Local energies of the spin-½ Heisenberg chain with a field along z

Each site n ∈ ℤ has a spin Sₙ of length ½ (ħ = 1), and

H = Σₙ [Sₙ·Sₙ₊₁ − 0.75 Sᶻₙ].

Bound the ground-state energy per site, e, by Barta's inequality with Jastrow functions.

Bounds are rounded outwards (lower ones down, upper ones and ⟨H⟩ up), but a fraction's decimal after ≈ is rounded to the nearest. Gaps come from the printed bounds.

Turning S₁, S₃, … by π about z leaves no positive off-diagonal element. The ground state is then nonnegative, so for any ψ > 0, e is an average of the local energy Hψ/ψ per site over configurations, and at least its minimum.

For ψ = 1 the local energy is −0.125 on the repeated pattern ↑, 0.625 on ↓, −0.75 on ↑↓, −13/24 on ↑↑↓ and −0.4375 on ↑↑↑↓, and a search of all patterns finds nothing lower than −0.75.

For ψ = Πₙ u^(2 SᶻₙSᶻₙ₊₁), lowering Sᶻₙ and raising Sᶻₙ₊₁ multiplies ψ by u^(−2Sᶻₙ₋₁ + 2Sᶻₙ₊₂) (with the values before the move).

pattern | local energy | at u = 3/4
↑ | −0.125 | −0.1250
↓ | 0.625 | 0.6250
↑↓ | −0.25 − 0.5u² | −0.5313
↑↑↓ | −13/24 | −0.5417
↑↑↓↓ | −0.25u⁻² | −0.4444

Each piece of the local energy depends on at most four consecutive spins, so a configuration is a path through overlapping words, and the lowest is a cycle. The table shows a few, including the lowest from a search of them all, the pattern ↑↑↓, so e ≥ −13/24 ≈ −0.5417. In units of 1/288, the pieces that depend on a word's last spin and on none later add up to −36 on ↑↑↑↑, 36 on ↑↑↑↓, −324 on ↑↑↓↑, −76 on ↑↑↓↓, −180 on ↑↓↑↑, −45 on ↑↓↑↓, −180 on ↑↓↓↑, 180 on ↑↓↓↓, −36 on ↓↑↑↑, 36 on ↓↑↑↓, −261 on ↓↑↓↑, 36 on ↓↑↓↓, −292 on ↓↓↑↑, −108 on ↓↓↑↓, −180 on ↓↓↓↑, 180 on ↓↓↓↓. With V equal to 0 on ↑↑↑, −192 on ↑↑↓, −24 on ↑↓↑, −160 on ↑↓↓, 0 on ↓↑↑, −129 on ↓↑↓, −136 on ↓↓↑, −160 on ↓↓↓, adding V(word without its first spin) − V(word without its last) brings each to −156 or more.

For ψ = Πₙ u^(2 SᶻₙSᶻₙ₊₁) v^(2 SᶻₙSᶻₙ₊₂), lowering Sᶻₙ and raising Sᶻₙ₊₁ multiplies ψ by u^(−2Sᶻₙ₋₁ + 2Sᶻₙ₊₂) v^(−2Sᶻₙ₋₂ + 2Sᶻₙ₋₁ − 2Sᶻₙ₊₂ + 2Sᶻₙ₊₃).

pattern | local energy | at u = 3/5, v = 12/13
↑ | −0.125 | −0.1250
↓ | 0.625 | 0.6250
↑↓ | −0.25 − 0.5u²v⁻⁴ | −0.4979
↑↑↓ | −5/24 − (1/3)v² | −0.4924
↑↑↓↓ | −0.25u⁻²v⁴ | −0.5042
↑↑↑↓↓ | −0.025 − 0.2u⁻²v² | −0.4984
↑↑↓↑↓ | −0.425 − 0.2u²v⁻² | −0.5095

With words of six spins, the search finds no cycle below the pattern ↑↑↓↑↓, so e ≥ −0.5095.

A matrix-product state of bond dimension 32 gives e ≤ −0.476. Each row below optimizes one factor for every product of z components of its type, but for the conserved total, whose factor affects only ⟨H⟩ and is tuned for that. The factors printed above were simplified, so a row of the same type can do better. A gap is the distance to −0.476 as a fraction of |e| ≈ 0.476.

products | factors | e ≥ | gap | some lowest patterns | ⟨H⟩ in ψ | time without ⟨H⟩
pairs, distance ≤ 1 | 1 | −13/24 | 14% | ↑↓, ↑↑↓ | −0.405 | 0.01 s
pairs, distance ≤ 2 | 2 | −0.508 | 6.7% | ↑↑↓↓, ↑↑↑↓↓, ↑↑↓↑↓ | −0.445 | 0.01 s
pairs, distance ≤ 3 | 3 | −0.508 | 6.7% | ↑↓, ↑↑↓↓, ↑↑↑↓↓ | −0.442 | 0.01 s
pairs, distance ≤ 4 | 4 | −0.494 | 3.8% | ↑↑↑↑↓↓↓, ↑↑↓↑↑↓↓, ↑↑↓↑↓↑↓ | −0.463 | 0.02 s
pairs, distance ≤ 5 | 5 | −0.494 | 3.8% | ↑↑↑↑↓↓↓, ↑↑↓↑↑↓↓, ↑↑↓↑↓↑↓ | −0.462 | 0.03 s
pairs, distance ≤ 6 | 6 | −0.489 | 2.7% | ↑↑↑↑↑↓↓↓, ↑↑↓↑↑↓↑↓↑↓, ↑↑↓↑↑↓↑↓↑↓↑↓ | not computed | 0.1 s
degree ≤ 4, distance ≤ 4 | 14 | −0.492 | 3.4% | ↑↑↓↑↓, ↑↑↑↑↓↓↓, ↑↑↑↓↑↓↓ | −0.444 | 0.2 s
degree ≤ 4, distance ≤ 5 | 25 | −0.492 | 3.4% | ↑↑↑↑↓↓↓, ↑↑↑↓↑↓↓, ↑↑↑↓↓↑↓ | −0.432 | 0.3 s

So local energies and that state give −0.489 ≤ e ≤ −0.476. The lower bound comes from the optimized factors of the row “pairs, distance ≤ 6”, by a separate certificate that is not printed. For comparison, locally translation-invariant density matrices on seven spins give e ≥ −0.492 (0.2 s), a gap of 0.016, which is 1.2 times wider than the 0.013 of local energies.